Is there a complete gap above band 6 of a rectangular lattice with plane group p2gg?

An atom in the infinite continuum has H = −∇² + V with

V = −2 sin x sin 2y + 2.5 sin 2x sin y.

The coordinates are the phases bᵢ·r of the cell's reciprocal basis, so ∇² = ∂x² + 0.75∂y², with energies in units of ħ²b₁²/2m. Reciprocal vectors G = (h, j) have integer entries, and |G|² = h² + 0.75j². Bound Δ = min E₇(k) − max E₆(k), over the whole Brillouin zone of the primitive cell.

Bounds are rounded outwards (lower ones down, upper ones up), and squared distances are rounded up. Percentages and bounds on Δ come from the printed numbers, unless marked “before rounding” or “by slope”.

Term by term V ≥ −(2×1 + 2.5×1) = −4.5, and subdividing the cell proves V ≥ v = −3.48. Treated as separate oscillators (uncertified), the wells give no gap above band 6, to the digits shown.

well at (in units of π) | per primitive cell | V | curvatures κ | quanta √(2κ) | lowest level
(0.71, 0.32) | 4 | −3.47 | 5.34, 10.1 | 3.27, 4.49 | 0.41

Symmetry and time reversal leave 1/4 of the zone, a quadrilateral with corners Γ = (0, 0), Y = (0, 1/2), X = (1/2, 0) and S = (1/2, 1/2), where |k|² ≤ 7/16. Plane waves up to a cutoff give upper bounds. On the rest H(k) ≥ d(G) = (|G| − |k|max)² − 3.48. If every d exceeds 2.2, subtracting Σ V|G⟩⟨G|V/(d − 2.2) over them (Schur) gives a lower matrix, whose levels below 2.2 are lower bounds at every k. Where a coarse search puts the edges, the two matrices give:

G² up to | waves | least d | E₆ at Γ | E₇ at (0, 1/5)
3 | 11 | (√4 − 0.661)² − 3.48 ≈ −1.7 | ≤ 1.751, no lower bound | ≤ 2.117, no lower bound
6.75 | 23 | (√7 − 0.661)² − 3.48 ≈ 0.5 | ≤ 1.582, no lower bound | ≤ 1.763, no lower bound
13 | 51 | (√15.75 − 0.661)² − 3.48 ≈ 7.5 | [1.5058, 1.5159] | [1.635, 1.662]
27 | 95 | (√27.75 − 0.661)² − 3.48 ≈ 17.7 | [1.51187, 1.51230] | [1.65119, 1.65147]
49 | 179 | (√49.75 − 0.661)² − 3.48 ≈ 37.4 | [1.512040, 1.512041] | [1.651290, 1.651291]

With 179 waves, the symmetry points and corners show that Δ ≤ 1.67 − 1.512 = 0.158:

k | levels for V = 0 | lower bands, roughly | E₆ | E₇
Γ | 0, 3/4 (×2), 1 (×2), 7/4 (×4) | −0.59, −0.21, −0.18, −0.09, 0.76 | [1.512, 1.513] | [1.669, 1.670]
Y | 3/16 (×2), 19/16 (×4), 27/16 (×2) | −0.46, −0.46, −0.10, −0.10, 1.10 | [1.102, 1.103] | [1.753, 1.754]
X | 1/4 (×2), 1 (×4), 9/4 (×2) | −0.43, −0.43, −0.14, −0.14, 0.99 | [0.986, 0.987] | [2.140, 2.141]
S | 7/16 (×4), 31/16 (×4) | −0.37, −0.37, −0.24, −0.24, 1.20 | [1.204, 1.205] | [1.751, 1.752]

In between, use that H(k) − |k|² is affine in k. Cut the domain into six cells and freeze the six lowest states of each centre. Their top Ritz value is at least E₆ and convex in k, so the corners prove E₆ ≤ 1.596:

corners | top Ritz value there
Γ, (0, 1/4), (1/4, 1/4) | 1.596, 1.407, 1.279
Γ, (1/4, 0), (1/4, 1/4) | 1.584, 1.249, 1.267
(0, 1/4), Y, (1/4, 1/4) | 1.361, 1.169, 1.367
(1/4, 0), X, (1/4, 1/4) | 1.232, 1.020, 1.301
(1/4, 1/4), Y, S | 1.311, 1.245, 1.362
(1/4, 1/4), X, S | 1.275, 1.053, 1.355

For E₇, cut the domain afresh, and in each cell add to the lower matrix a large multiple of the projector on the centre's six lowest states. That has rank six, so the least eigenvalue μ is still at most E₇. For any point c, μ − |k − c|² is concave in k, so its least value at the corners bounds the whole cell. With rounded entries this gives E₇ ≥ 1.590:

corners | μ there | c | squared distance to c | least difference
Γ, (0, 1/4), (1/4, 1/4) | 1.619, 1.593, 1.764 | (0, 0.19) | 0.028, 0.003, 0.066 | 1.590
Γ, X, (1/4, 1/4) | 1.596, 2.025, 1.751 | Γ | 0, 0.250, 0.110 | 1.596
(0, 1/4), Y, (1/4, 1/4) | 1.630, 1.676, 1.664 | (0.06, 0.25) | 0.004, 0.051, 0.037 | 1.625
(1/4, 1/4), Y, (1/4, 1/2) | 1.658, 1.691, 1.748 | (0.16, 0.34) | 0.015, 0.045, 0.028 | 1.643
(1/4, 1/4), (1/4, 1/2), S | 1.744, 1.723, 1.685 | (0.44, 0.44) | 0.064, 0.039, 0.007 | 1.678
(1/4, 1/4), X, S | 1.761, 2.061, 1.598 | S | 0.110, 0.188, 0 | 1.598

Conversely, E₆ ≥ 1.5120400 at Γ and E₇ ≤ 1.6501725 at (0, 15/64), found by the bisection below, so Δ ≤ 0.1381325. The slack is the distance to that, as a share of its size. Now bisect the worst cell repeatedly, each half keeping its parent's bound if that is better. Here the corner values and distances aren't rounded. For comparison, the last column uses only that √(E + 3.48) has slope at most 1 in k, with at least as many cells.

cells | max E₆ ≤ | min E₇ ≥ | Δ ≥ | slack | time | Δ ≥, by slope
2 + 2 | 1.672 | 1.457 | −0.215 | 256% | 53 ms | −2.771
6 + 6 | 1.596 | 1.591 | −0.005 | 104% | 0.2 s | −1.671
24 + 24 | 1.514 | 1.637 | 0.123 | 11% | 0.9 s | −0.545
100 + 100 | 1.5120405 | 1.6501682 | 0.1381277 | 0.0035% | 3.9 s | −0.097

So 0.1381277 ≤ Δ ≤ 0.1381325, and the gap is complete. Before rounding, the cutoff's uncertainty in the two levels behind the upper bound makes up 12% of this interval. Discarding the cells whose bounds rule them out puts the maximum within 0.0013 of Γ and the minimum within 0.0052 of (0, 15/64), up to symmetry, so the gap is indirect. The symmetry points and corners alone overestimate Δ by at least 1.669 − 1.513 − 0.1382 = 0.0178.

The same proof at other depths gives:

V scaled by | max E₆ | min E₇ | Δ
0.25 | [1.808, 1.809] | [1.501, 1.502] | [−0.308, −0.306]
0.5 | [1.675, 1.676] | [1.620, 1.621] | [−0.056, −0.054]
0.75 | [1.598, 1.600] | [1.669, 1.670] | [0.069, 0.072]
1 | [1.5120400, 1.5120405] | [1.6501682, 1.6501725] | [0.1381277, 0.1381325]

The gap opens between 0.5 and 0.75 times this depth.